Beyond T2 with three-electron density matrices: 1,4-dioxin (C₄H₄O₂), (10e, 9o)

The model geometry is planar D2h, with these bond lengths in Å: C1–C2, C3–C4 1.32; C1–O2, C2–O1, C3–O1, C4–O2 1.39; C1–H1, C2–H2, C3–H3, C4–H4 1.08. Angles: C3–O1–C2 112°, H2–C2–O1 112°. H is the Coulomb Hamiltonian of 10 electrons in the 9 natural orbitals of a ¹Ag CASSCF/def2-SVP solution, with 17 inner orbitals (5 ag, 3 b₃g, 5 b₁u, 3 b₂u, 1 b₃u) kept full. This finite model is defined by its integrals in double precision, and its lower bounds say nothing about the continuum.

Orbitals (D2h labels; main atomic weights):
1 (b₂g): π(C–O); O 2p 89%, C 2p 11%
2 (ag): σ(C–C); C 2p 69%, C 2s 26%
3 (b₂u): σ(C–C); C 2p 68%, C 2s 30%
4 (b₃u): mixed π; C 2p 94%
5 (b₁g): π(C–C); C 2p 100%
6 (au): π*(C–C); C 2p 100%
7 (b₂g): π*(C–C, C–O); C 2p 88%, O 2p 11%
8 (b₃g): σ*(C–C); C 2s 55%, C 2p 42%
9 (b₁u): σ*(C–C); C 2s 52%, C 2p 42%

The determinant Φ with occupations |222220000⟩ lies at −303.2079 hartree. E is H's lowest singlet eigenvalue, in millihartree (mEh) from there, and −E will be called the correlation energy. How much of the gap that the two-electron conditions leave do the four three-electron conditions close, and which of them matter?

Energy bounds are rounded outwards (lower ones down, upper ones up). The gaps and percentages that follow come from the printed numbers.

⟨H⟩ is linear in the one- and two-electron density matrices (the moments), so its minimum under conditions that every state obeys is a lower bound, here certified in interval arithmetic. The minimizing moments are called the optimum. With annihilators a, occupations n = a†a and their total N, ⟨B†B⟩ ≥ 0 for any linear combination B of monomials aa (D), a†a† (Q) or a†a (G). For aaa (T1) or a†aa (T2), the three-electron terms cancel in ⟨B†B + BB†⟩ ≥ 0. The moments are spin-invariant, and obey the sum rules ⟨X(N − 10)⟩ = ⟨XS_z⟩ = 0 for X = 1 or a†a.

Full CI (714 ¹Ag functions) gives a state Ψ with the leading weights |222220000⟩ 0.918, |222111100⟩ 0.027, |222202000⟩ 0.0091, |222022000⟩ 0.0078, |222020200⟩ 0.0060, |222200200⟩ 0.0047. Ψ proves E ≤ −110.3741 and is numerically exact, so a lower bound's gap to that is its own slack. With two-electron moments alone:
conditions | E ≥ | gap | gap over −E | seconds
DQG | −114.76 | 4.3859 | 4.0% | 0.5
DQG+T1 | −111.813 | 1.4389 | 1.3% | 0.8
DQG+T1+T2 | −110.4497 | 0.0756 | 0.068% | 3.8

T1 and T2 each ask only that a sum of two squares be positive. With three-electron moments as further unknowns, each square can be held positive alone: ⟨B†B⟩ ≥ 0 for B of type aaa (D3) and a†a†a† (Q3), which add up to T1, and a†aa (E3) and a†a†a (F3), which add up to T2. The sum rules, now also with X = a†a†aa, tie the 120 electron triples to the 45 pairs. The unknowns grow from 276 to 4,486, and the new conditions are matrices of these sizes, by spatial symmetry.
operators | ag | b₁g | b₂g | b₃g | au | b₁u | b₂u | b₃u
D3, Q3, spin 1/2 | 30 | 30 | 30 | 30 | 30 | 30 | 30 | 30
D3, Q3, spin 3/2 | 11 | 11 | 7 | 11 | 11 | 11 | 11 | 11
E3, F3, spin 1/2 | 91 | 91 | 92 | 91 | 91 | 91 | 91 | 91
E3, F3, spin 3/2 | 41 | 41 | 37 | 41 | 41 | 41 | 41 | 41

Each line below adds some of them to DQG+T1+T2. An eigenvalue is the least value of a condition's mean square over B with coefficients of norm 1, and the last column has those below −10⁻⁵ of the conditions left out, at the optimum found. That optimum is uncertified. Its three-electron moments do not enter ⟨H⟩ and need not be unique, so one violated inequality can sometimes be mended at no cost, even where the whole condition cannot.
added | E ≥ | gap over −E | share of the DQG+T1+T2 gap closed | seconds | eigenvalues
D3 and Q3 | −110.4497 | 0.068% | 0% | 112 | E3 −0.0011, F3 −0.0014
E3 | −110.3953 | 0.019% | 72% | 110 | D3 −0.00002, Q3 −0.00059, F3 −0.00086
F3 | −110.3834 | 0.0084% | 88% | 88 | D3 −0.0010, Q3 −0.00001, E3 −0.0017
E3 and F3 | −110.3785 | 0.0040% | 94% | 112 | Q3 −0.00001
all four | −110.3784 | 0.0039% | 94% | 107 | –

With D3 and Q3, the optimum violates F3, for example on orbitals 1 [π(C–O)] and 8, 9 [σ*(C–C)]. Take B₁ = a†₁↓a†₈↑a₉↓ and B₂ = a†₁↓a†₉↑a₈↓.
rounded mean of | Ψ | optimum
B₁†B₁ = (1−n₁↓)(1−n₈↑)n₉↓ = n₉↓ − n₁↓n₉↓ − n₈↑n₉↓ + n₁↓n₈↑n₉↓ | 0.00000 | −0.00001
B₂†B₂ = (1−n₁↓)n₈↓(1−n₉↑) | 0.00000 | −0.00001
B₁†B₂ = −(1−n₁↓)a†₉↑a†₉↓a₈↓a₈↑ | 0.00000 | 0.00004
The last column's −0.00001 for B₁ is already impossible, and the cross term makes it worse. For B = B₁ − B₂, ⟨B†B⟩ = −0.00001 − 0.00001 − 2×0.00004 = −0.00010, against 0.00000 in Ψ. T2 lets this pass, because the optimum's ⟨BB†⟩ is about 0.017, which makes up for it. Imposing this 2×2 block alone gains next to nothing.

With E3, the optimum violates F3, for example on orbitals 1 [π(C–O)] and 2, 3 [σ(C–C)]. Take B₁ = a†₂↑a†₃↑a₁↓ and B₂ = a†₁↑a†₂↑a₃↓.
rounded mean of | Ψ | optimum
B₁†B₁ = n₁↓(1−n₂↑)(1−n₃↑) = n₁↓ − n₁↓n₂↑ − n₁↓n₃↑ + n₁↓n₂↑n₃↑ | 0.00007 | 0.00007
B₂†B₂ = (1−n₁↑)(1−n₂↑)n₃↓ | 0.00000 | −0.00002
B₁†B₂ = (1−n₂↑)a†₁↑a†₁↓a₃↓a₃↑ | 0.00000 | −0.00010
The last column's −0.00002 for B₂ is already impossible, and the cross term makes it worse. For B = B₁ + B₂, ⟨B†B⟩ = 0.00007 − 0.00002 − 2×0.00010 = −0.00015, against 0.00007 in Ψ. T2 lets this pass, because the optimum's ⟨BB†⟩ is about 0.0074, which makes up for it. Imposing this 2×2 block alone gains next to nothing.

With F3, the optimum violates E3, for example on orbitals 2, 3 [σ(C–C)], 4 [mixed π], 5 [π(C–C)], 6 [π*(C–C)], 7 [π*(C–C, C–O)] and 8, 9 [σ*(C–C)]. Take B₁ = a†₉↓a₅↑a₂↑, B₂ = a†₉↓a₄↑a₃↑, B₃ = a†₉↓a₉↑a₆↑ and B₄ = a†₉↓a₈↑a₇↑.
rounded mean of | Ψ | optimum
B₁†B₁ = n₂↑n₅↑(1−n₉↓) = n₂↑n₅↑ − n₂↑n₅↑n₉↓ | 0.95472 | 0.95472
B₂†B₂ = n₃↑n₄↑(1−n₉↓) | 0.95449 | 0.95447
B₃†B₃ = n₆↑n₉↑(1−n₉↓) | 0.00064 | 0.00040
B₄†B₄ = n₇↑n₈↑(1−n₉↓) | 0.00060 | 0.00038
B₁†B₂ = (1−n₉↓)a†₂↑a†₅↑a₄↑a₃↑ | 0.00041 | 0.00041
B₁†B₃ = (1−n₉↓)a†₂↑a†₅↑a₉↑a₆↑ | 0.01652 | 0.01656
B₁†B₄ = (1−n₉↓)a†₂↑a†₅↑a₈↑a₇↑ | −0.01325 | −0.01330
B₂†B₃ = (1−n₉↓)a†₃↑a†₄↑a₉↑a₆↑ | 0.01282 | 0.01277
B₂†B₄ = (1−n₉↓)a†₃↑a†₄↑a₈↑a₇↑ | −0.01578 | −0.01572
B₃†B₄ = (1−n₉↓)a†₆↑a†₉↑a₈↑a₇↑ | −0.00041 | −0.00011
For B = B₁ + B₂ − 24B₃ + 24B₄, the last column gives ⟨B†B⟩ = 0.95472 + 0.95447 + 576×0.00040 + 576×0.00038 + 2×0.00041 − 48×0.01656 − 48×0.01330 − 48×0.01277 − 48×0.01572 + 1152×0.00011 = −0.31479, against 0.29483 in Ψ. T2 lets this pass, because the optimum's ⟨BB†⟩ is about 5.6, which makes up for it. Imposing this 4×4 block alone gains next to nothing.

The optima can be compared with Ψ. In this selection, n with no arrow counts both spins, and S is an orbital's spin.
rounded mean of | Ψ | all four | DQG+T1+T2 | DQG
n₁ | 1.999 | 1.999 | 1.999 | 1.998
n₂ | 1.984 | 1.984 | 1.984 | 1.983
n₃ | 1.984 | 1.984 | 1.983 | 1.982
n₄ | 1.933 | 1.933 | 1.932 | 1.928
n₅ | 1.933 | 1.933 | 1.933 | 1.927
n₆ | 0.074 | 0.074 | 0.074 | 0.083
n₇ | 0.061 | 0.061 | 0.061 | 0.064
n₈ | 0.017 | 0.017 | 0.017 | 0.018
n₉ | 0.016 | 0.016 | 0.016 | 0.017
a†₆↑a†₆↓a₅↓a₅↑ | −0.095 | −0.095 | −0.095 | −0.118
a†₆↑a†₆↓a₄↓a₄↑ | −0.088 | −0.088 | −0.089 | −0.071
a†₇↑a†₇↓a₄↓a₄↑ | −0.079 | −0.079 | −0.079 | −0.098
S₄·S₅ | −0.021 | −0.021 | −0.020 | −0.020
S₆·S₇ | −0.020 | −0.020 | −0.020 | −0.020

So −110.3784 ≤ E ≤ −110.3741. The three-electron conditions divide the gap by about 0.0756/0.0043 = 18, for 28 times the run time.